Bounds from concavity in the site-dependent Hubbard model on the ladder with decorated rungs at n = 1

Spin-½ electrons move on an infinite one-dimensional lattice with sites A, B, C, D, E and F in each cell. Each cell's bonds, with the far end's cell offset in brackets, are of three types:
  α (legs): A–D, C–F, D–A(1), F–C(1), with t = 1
  β (rungs): A–B, B–C, with t = 0.5
  γ (rungs): D–E, E–F, with t = 0.5
Coordination numbers are 3 for A, C, D and F, and 2 for B and E.

  H = −Σ_bonds t T_ij + Σ_sites (U/2) q_i²,

with T_ij = Σ_σ (c†_iσ c_jσ + h.c.) and q_i = n_i − 1. Here U = 0 on A, C and E; U = 6 on B, D and F. There is n = 1 electron per site, and e is the ground-state energy per site. Let x = 6 be the value of U where it is not zero. What do energy bounds at other values of x prove about w = ⟨∂H/∂x⟩ per site, in any ground state at x = 6?

Bounds on e and w are rounded outwards (lower ones down, upper ones up). Gaps come from the printed numbers.

Here w = (1/12)⟨q_i² on B⟩ + (1/6)⟨q_i² on D and F⟩, averaged over equivalent terms. The ground state at x = 6 is a trial state at any other x, so e(x) ≤ e(6) + (x − 6)w. A lower bound at a larger x therefore limits w from below, and one at a smaller x from above.

Lower bounds come from Anderson's argument. In a symmetry-averaged state equivalent terms have equal means, so one cell of H has the same mean as any cluster operator h with the same total coefficient for each type of term. That mean is at least the lowest level of h over all particle numbers. The equivalent sites are A ~ C and D ~ F. The coefficients are optimized on the sites A0 B0 D0 E0, and then on A0 B0 C0 D0 E0 F0 A1 C1, there with T_ij and S_i·S_j allowed on further pairs (S_i the spin at i), in 9 s a point. Sites are named by position, so B1 is site B of cell 1. Upper bounds are from matrix-product states of bond dimension up to 56. The gap between the two is given relative to the energy that the upper bound gains over uncorrelated sites, filled at random so as to minimize just the on-site terms. These have energy 0.

At x = 6, with sites numbered from 1 as listed, the coefficients on four sites round to
  h = −4 T_13 − T_12 − T_34 + 3 q_2² + 6 q_3².
With 0, 1, 2, … electrons the lowest levels are about 9.00, 0.86, −3.48, −5.94, −5.999, −5.94, −3.48, 0.86, 9.00. The proved minimum gives e ≥ −5.9992/6 ≥ −1.000.

At x = 12, the coefficients on four sites round to
  h = −4 T_13 − T_12 − T_34 + 6 q_2² + 12 q_3².
The levels are about 18.00, 4.71, −1.57, −4.318, −4.349, −4.318, −1.57, 4.71, 18.00. The proved minimum gives e ≥ −4.3487/6 ≥ −0.725.

The table's other lower bounds, including all those on 8 sites, come from separate certificates that are not shown. Unless stated otherwise, what follows uses the better lower bound in each row.
x | lower bound, 4 sites | lower bound, 8 sites | upper bound | gap
0 | −1.491 | −1.185 | – | –
1.5 | −1.328 | −1.017 | – | –
3 | −1.201 | −0.882 | −0.766 | 15%
4.5 | −1.094 | −0.772 | – | –
6 | −1.000 | −0.683 | −0.585 | 17%
9 | −0.846 | −0.547 | – | –
12 | −0.725 | −0.451 | −0.384 | 17%
18 | −0.554 | −0.328 | – | –
24 | −0.443 | −0.255 | – | –

The chords from x = 6 are:
  to 0: w ≤ (−0.585 + 1.185)/6 ≤ 0.100
  to 1.5: w ≤ (−0.585 + 1.017)/4.5 ≤ 0.096
  to 3: w ≤ (−0.585 + 0.882)/3 ≤ 0.099
  to 4.5: w ≤ (−0.585 + 0.772)/1.5 ≤ 0.125
  to 9: w ≥ (−0.547 + 0.585)/3 ≥ 0.012
  to 12: w ≥ (−0.451 + 0.585)/6 ≥ 0.022
  to 18: w ≥ (−0.328 + 0.585)/12 ≥ 0.021
  to 24: w ≥ (−0.255 + 0.585)/18 ≥ 0.018
So 0.022 ≤ w ≤ 0.096, from x = 12 and 1.5. The trial state has 0.048 (uncertified). With four sites the range is 0.007 to 0.151. The short chord to 9 is not the best, and over so small a step the gap 0.098 amounts to 0.033 in w.

At x = 3 the best chords go to 9 and 0: w ≥ (−0.547 + 0.766)/6 ≥ 0.036 and w ≤ (−0.766 + 1.185)/3 ≤ 0.140, against 0.075 in the trial state.
At x = 12 the best chords go to 24 and 6: w ≥ (−0.255 + 0.384)/12 ≥ 0.010 and w ≤ (−0.384 + 0.683)/6 ≤ 0.050, against 0.023 in the trial state.
These two ranges overlap, so they do not prove that w changes at all. Concavity also fills in the table: e(7.5) is at least the average of −0.683 and −0.547, so at least −0.615, and at most −0.585 + 1.5 × (0.096) ≤ −0.441.